The transverse-field Ising model on an open chain of 13, at Γ = 2

With Pauli matrices on 13 sites, H = C − Γ Σ Xᵢ and C = Σ J ZᵢZⱼ over 12 bonds:
J = 1 on 1–2, 2–3, 3–4, 4–5, 5–6, 6–7, 7–8, 8–9, 9–10, 10–11, 11–12, 12–13
Bound the lowest energy E₀.

Bounds are rounded outwards (lower ones down, upper ones up), and the values g(b) are rounded down before they are summed. Errors come from the printed bounds.

C is least, −12, in 2 configurations, such as {2,4,6,8,10,12} down. So −12 − 13×2 = −38 ≤ E₀ ≤ −26, the energy with every X = 1. Give each site half of its bonds' energy, of size at most ½Σ|J|. Xᵢ anticommutes with that, so E₀ ≥ −2×√(2² + 0.5²) − 11×√(2² + 1²) ≥ −28.720.

No off-diagonal element is positive, so E₀ ≥ min Hψ/ψ over configurations, for any ψ > 0 (Barta). Take ψ = r^(C/2) with r = 0.786. If flipping site i raises C by 2bᵢ, then Hψ/ψ = Σ g(bᵢ) with g(b) = −b/2 − 2×0.786ᵇ, which is at least −2.236 at b = 2, −2.072 at 1, −2 at 0, −2.045 at −1, −2.238 at −2. The worst configuration at each value of C:
C | configurations | down spins of the worst | Hψ/ψ
−12 | 2 | {2,4,6,8,10,12} | 11g(2) + 2g(1) ≥ −28.74
−10 | 24 | {1,3,5,7,9,11} | 10g(2) + g(1) + g(0) + g(−1) ≥ −28.477
−8 | 132 | {2,4,6,8,10} | 9g(2) + g(1) + g(0) + g(−1) + g(−2) ≥ −28.479
−6 | 440 | {1,3,5,7,9} | 8g(2) + g(1) + g(0) + g(−1) + 2g(−2) ≥ −28.481
−4 | 990 | {2,4,6,8} | 7g(2) + g(1) + g(0) + g(−1) + 3g(−2) ≥ −28.483
−2 | 1584 | {1,3,5,7} | 6g(2) + g(1) + g(0) + g(−1) + 4g(−2) ≥ −28.485
0 | 1848 | {2,4,6} | 5g(2) + g(1) + g(0) + g(−1) + 5g(−2) ≥ −28.487
2 | 1584 | {1,3,5} | 4g(2) + g(1) + g(0) + g(−1) + 6g(−2) ≥ −28.489
4 | 990 | {2,4} | 3g(2) + g(1) + g(0) + g(−1) + 7g(−2) ≥ −28.491
6 | 440 | {1,3} | 2g(2) + g(1) + g(0) + g(−1) + 8g(−2) ≥ −28.493
8 | 132 | {2} | g(2) + g(1) + g(0) + g(−1) + 9g(−2) ≥ −28.495
10 | 24 | {1} | g(1) + g(0) + g(−1) + 10g(−2) ≥ −28.497
12 | 2 | {} | 2g(−1) + 11g(−2) ≥ −28.708
So Barta's bound is E₀ ≥ −28.74.

The eigenvector certifies −27.52059 ≤ E₀ ≤ −27.52058. It has mean X ≈ 0.94, and weight ≈ 0.0050 on the 2 minima of C. Optimized Barta and Rayleigh bounds, with sizes counted after symmetry, and errors from that upper end relative to the 1.52058 that it gains below −26:
  log ψ ∝ C (1 parameter): −28.726 (79%) and −27.497 (1.6%)
  a weight per bond (6 parameters): −28.700 (78%) and −27.498 (1.5%)
  + ZᵢZⱼ at distance 2 (12 parameters, 0.2 s): −27.789 (18%) and −27.5192 (0.091%)
  + all ZᵢZⱼ (42 parameters, 0.9 s): −27.570 (3.3%) and −27.52054 (<0.01%)
Minimizing ⟨H⟩ subject only to ⟨O†O⟩ ≥ 0 needs no enumeration. It gives −27.569 (3.2%; 133 moments) with O spanned by 1 and single Paulis, −27.569 (3.2%; 229 moments) with bond ZZ too and −27.52116 (0.038%; 1158 moments, 1 s) with all bond strings.

The two simple lower bounds at other fields, each retuned:
Γ | anticommutation ≥ | r | Barta ≥ | E₀ ≤
0.25 | −12.46 | 0.346 | −12.51 | −12.23
1 | −17.80 | 0.642 | −17.82 | −16.19
3 | −40.87 | 0.849 | −40.89 | −40.00
10 | −130.58 | 0.9513 | −130.58 | −130.30